Casimir inequalities for a spin-1 Heisenberg strip with three sites, one triangle and one pentagon per cell

Each cell n ∈ ℤ has spins aₙ, bₙ and cₙ of length 1 (ħ = 1), and

H = Σₙ [−aₙ·bₙ + 2 (aₙ·cₙ + cₙ·aₙ₊₁ + bₙ·bₙ₊₁ + cₙ·cₙ₊₁)].

Bound the ground-state energy per cell, e, in exact rationals by adding angular momenta.

Bounds and percentage ranges are rounded outwards (lower ends down, upper ends up), but a fraction's decimal after ≈ is rounded to the nearest. The gap and percentages come from the printed bounds.

Averaged over n, let x = ⟨aₙ·bₙ⟩, y = ⟨aₙ·cₙ + cₙ·aₙ₊₁⟩/2, z = ⟨bₙ·bₙ₊₁⟩ and u = ⟨cₙ·cₙ₊₁⟩, so that e = −x + 4y + 2z + 2u. A block here is two groups of spins, with one coupling inside each and one between them. The pairs in a group of total length A add up to [A(A + 1) − Σs(s + 1)]/2, and groups of lengths A ≥ B have a scalar product in [−B(A + 1), AB]. A block's lowest level, averaged over its images under the lattice's symmetries, is a linear inequality on the means, and a linear program combines these.

Single bonds give x ≤ 1, y ≥ −2, z ≥ −2 and u ≥ −2, so e ≥ −1 − 8 − 4 − 4 = −17.

Blocks of three spins:
- (c₁ + a₂ + c₂)² ≥ 0 puts its three pairs' sum at or above (0 − 3×2)/2, so 2y + u ≥ −3 (the last optimum had −6).
- b₂·(b₁ + b₃) ≥ −1×(2 + 1), so z ≥ −3/2 (was −2).
Then e = −x + 2(2y + u) + 2z ≥ −1 − 6 − 3 = −10. An optimal point is x = 1, y = −1, z = −3/2, u = −1. Such blocks of four, five or six gain nothing in x, y, z and u alone.

Bring in the uncoupled p = ⟨aₙ·aₙ₊₁⟩, q = ⟨aₙ·cₙ₊₁ + cₙ·aₙ₊₂⟩/2 and r = ⟨cₙ·cₙ₊₂⟩, which must cancel in the end:
- With c₁ + c₂ of length 0, 1 or 2, 2 a₂·(c₁ + c₂) + c₁·c₂ is at least 0 − 2 = −2, −4 − 1 = −5 or −6 + 1 = −5, so 4y + u ≥ −5.
- With c₁ + a₂ + a₃ + c₃ of length 0, 1, 2, 3 or 4, 2 c₂·(c₁ + a₂ + a₃ + c₃) + c₁·a₂ + c₁·a₃ + c₁·c₃ + a₂·a₃ + a₂·c₃ + a₃·c₃ is at least −4, −7, −7, −6 or −4, so 6y + 4u + p + 2q + r ≥ −7.
- With c₁ + a₂ and a₃ + c₃ of lengths (0, 0), (0, 1), (0, 2), (1, 0), (1, 1), (1, 2), (2, 0), (2, 1) or (2, 2), −3 (c₁ + a₂)·(a₃ + c₃) + c₁·a₂ + 3 a₃·c₃ is at least −8, −5, 1, −7, −7, −4, −5, −8 or −8, so 4y − 3p − 6q − 3r ≥ −8.
Then e = −x + (2/13)(4y + u) + (6/13)(6y + 4u + p + 2q + r) + (2/13)(4y − 3p − 6q − 3r) + 2z ≥ −1 − 10/13 − 42/13 − 16/13 − 3 = −120/13 ≈ −9.2308. An optimal point is x = 1, y = −31/26, z = −3/2, u = −3/13, p = 1, q = −5/26, r = 6/13.

All two-group blocks of up to six among seven consecutive spins (ordered a₁, b₁, c₁, a₂, …), with 13 unknowns, give e ≥ −9.0094 from 12 inequalities, a separate certificate that is not printed. The uncoupled p, q and r were picked with hindsight, by trying subsets of the means in this program's certificate.

From above, take products of blocks in which two groups at full length are coupled to their least total spin. The projection theorem gives the moments, and a bond between blocks has their product. Periods of 1, 2 and 3 cells were searched.
- Single spins, repeated every two cells: point a₁, b₁, c₂ up and c₁, a₂, b₂ down. Then x = 1, y = (2×1 − 2×1)/4 = 0, z = −1 and u = −1, so e ≤ −5.
- Pairs, repeated every two cells: couple c₁ with a₂ to a singlet, so that ⟨c₁·a₂⟩ = −2; likewise c₂ with a₃; point b₁ up and b₂ down. Then x = 0, y = (−2×2 + 2×0)/4 = −1, z = −1 and u = 0, so e ≤ −6.
- Up to five spins: nothing lower was found.

Numerically, weighted clusters of 8 spins certify e ≥ −8.301 (0.3 s for the best cluster tried), and a matrix-product state of bond dimension 32 certifies e ≤ −7.633 (2 s). The gap between the rational bounds −9.0094 (from all two-group blocks) and −6 is 3.01, about 39% of |e| ≈ 7.633. By the numerical bounds, the rational lower bound's own error is 23 to 46% of that gap.

The matrix-product state has x = 0.3388, y = −1.0466, z = −1.3506, u = −0.2038, p = 0.0378, q = 0.3149 and r = −0.0940 (uncertified). Its excess over −120/13, which includes its own error, is the sum of each inequality's slack times its multiplier:

inequality | slack | multiplier | product
x ≤ 1 | 0.6612 | 1 | 0.6612
4y + u ≥ −5 | 0.6098 | 2/13 | 0.0938
6y + 4u + p + 2q + r ≥ −7 | 0.4788 | 6/13 | 0.2210
4y − 3p − 6q − 3r ≥ −8 | 2.0928 | 2/13 | 0.3220
z ≥ −3/2 | 0.1494 | 2 | 0.2988

These products, from the rounded means, add up to 1.5968.